Building a superpotential for a spiked oscillator in two dimensions, one function at a time

In the continuum in two dimensions, H = −∇² + V(r) (ħ = 1, mass ½), with V(r) = r² + 0.1/r⁴. Bound the lowest level E with m = 0 and with |m| = 2 by factorizing H. Errors are relative to the kinetic energy.

Bounds are rounded outwards (lower ones down, upper ones up). Errors come from the printed numbers, unless stated otherwise.

For m = 0 and any φ(r), let A = d/dr − 1/(2r) + φ. On reduced radial functions H = A†A + L, where L = V + φ′ + φ/r − φ², so E ≥ inf L (Barta), as A†A ≥ 0. If the solution of Au = 0 has a finite norm and energy, it gives the upper bound ⟨L⟩. Maximizing inf L is a convex problem. Of 34 candidate terms, each step adds the one that does best and can be rounded and proved in interval arithmetic, with near ties going to the shorter formula. A few of the others, picked by rank, are compared with it, using unrounded and uncertified optima. The tables give each step's bounds, L at a few radii, and the time to round and prove the lower bound. Errors are measured from the middle of the node count's interval.

1. Alone, r leaves an error of 103%. Using r/√(25 + r²) instead would make it about the same, and using r/(25 + r²) instead would make it 1.1 times as large. With φ = 0.9r, L = 0.1/r⁴ + 1.8 + 0.19r² ≥ 2.08, tightest at r ≈ 1.0.
2. Adding 1/r removes 63% of the error. That gain would be 84% as large with r/(0.04 + r²), 50% with 1/√r and 7.3% with √r. With φ = r − 0.6/r, L = 0.1/r⁴ − 0.36/r² + 3.2 ≥ 2.87, tightest at r ≈ 0.74.
3. Adding 1/r² removes 96% of the error. That gain would be 87% as large with 1/(0.2 + r), 62% with a constant and 41% with r e^(−0.25r²). With φ = 0.98r − 0.5/r − 0.2957/r², L = 0.01256151/r⁴ − 0.25/r² + 0.579572/r + 2.94 + 0.0396r² ≥ 3.306, tightest at r ≈ 0.46 and 1.5.

A validated node count gives 3.324638 < E < 3.324639, with a kinetic energy near 1.21.
step | lower | error | upper | error | L(0.3) | L(0.78) | L(1.2) | L(1.7) | L(3) | time
1 | 2.08 | 103% | ∞ | – | 14.16 | 2.19 | 2.12 | 2.36 | 3.51 | 4 ms
2 | 2.87 | 38% | ∞ | – | 11.55 | 2.88 | 3.00 | 3.09 | 3.16 | 10 ms
3 | 3.306 | 1.5% | 3.32492 | 0.023% | 3.648 | 3.330 | 3.312 | 3.310 | 3.462 | 30 ms

Refitting without one term multiplies the final unrounded error by 110 (r), 34 (1/r) and 26 (1/r²). At step 3 the dual optimum (uncertified), the lowest-energy distribution that these terms can't rule out, puts probabilities 0.1307 and 0.8693 at r ≈ 0.4679 and 1.428. Its ⟨r⟩ ≈ 1.30 and ⟨V⟩ ≈ 2.09 compare with the true 1.26 and 2.11.

For |m| = 2, L = V + φ′ + 5φ/r − φ².

1. Alone, r leaves an error of 1.2%. Using r/√(25 + r²) instead would make it 4.0 times as large, and using r/(25 + r²) instead would make it 7.0 times as large. With φ = 0.996r, L = 0.1/r⁴ + 5.976 + 0.007984r² ≥ 6.011, tightest at r ≈ 1.7. Here u = r^(5/2) exp(−0.498r²).
2. Adding 1/r² removes 83% of the error. That gain would be 84% as large with e^(−2r). With φ = 0.999r − 0.052/r², L = 0.097296/r⁴ − 0.156/r³ + 0.103896/r + 5.994 + 0.001999r² ≥ 6.04, tightest at r ≈ 1.1 and 2.3. Here u = r^(5/2) exp(−0.052/r − 0.4995r²).
3. Adding r e^(−2r) removes 46% of the error. That gain would be 94% as large with r e^(−4r²). With φ = 0.9993r − 0.07/r² + 0.075r e^(−2r), L = 0.0951/r⁴ − 0.21/r³ + 0.139902/r + 5.9958 + 0.00139951r² + 0.0105e^(−2r)/r + 0.45e^(−2r) − 0.15r e^(−2r) − 0.149895r²e^(−2r) − 0.005625r²e^(−4r) ≥ 6.0428, tightest at r ≈ 0.85 and 1.9.

A validated node count gives 6.046027 < E < 6.046028, with a kinetic energy near 2.96.
step | lower | error | upper | error | L(0.6) | L(1.2) | L(1.6) | L(2.2) | L(3) | time
1 | 6.011 | 1.2% | 6.0497 | 0.12% | 6.750 | 6.036 | 6.012 | 6.019 | 6.049 | 5 ms
2 | 6.04 | 0.20% | 6.04661 | 0.020% | 6.196 | 6.0401 | 6.0408 | 6.0404 | 6.0420 | 20 ms
3 | 6.0428 | 0.11% | 6.04632 | 0.0099% | 6.0883 | 6.0444 | 6.0432 | 6.0431 | 6.0451 | 30 ms

At step 3 the dual optimum (uncertified), the lowest-energy distribution that these terms can't rule out, puts probabilities 0.15 and 0.85 at r ≈ 0.814 and 1.86. Its ⟨r⟩ ≈ 1.70 and ⟨V⟩ ≈ 3.08 compare with the true 1.68 and 3.09.

These factorizations alone put the excitation energy between 2.717 and 2.741.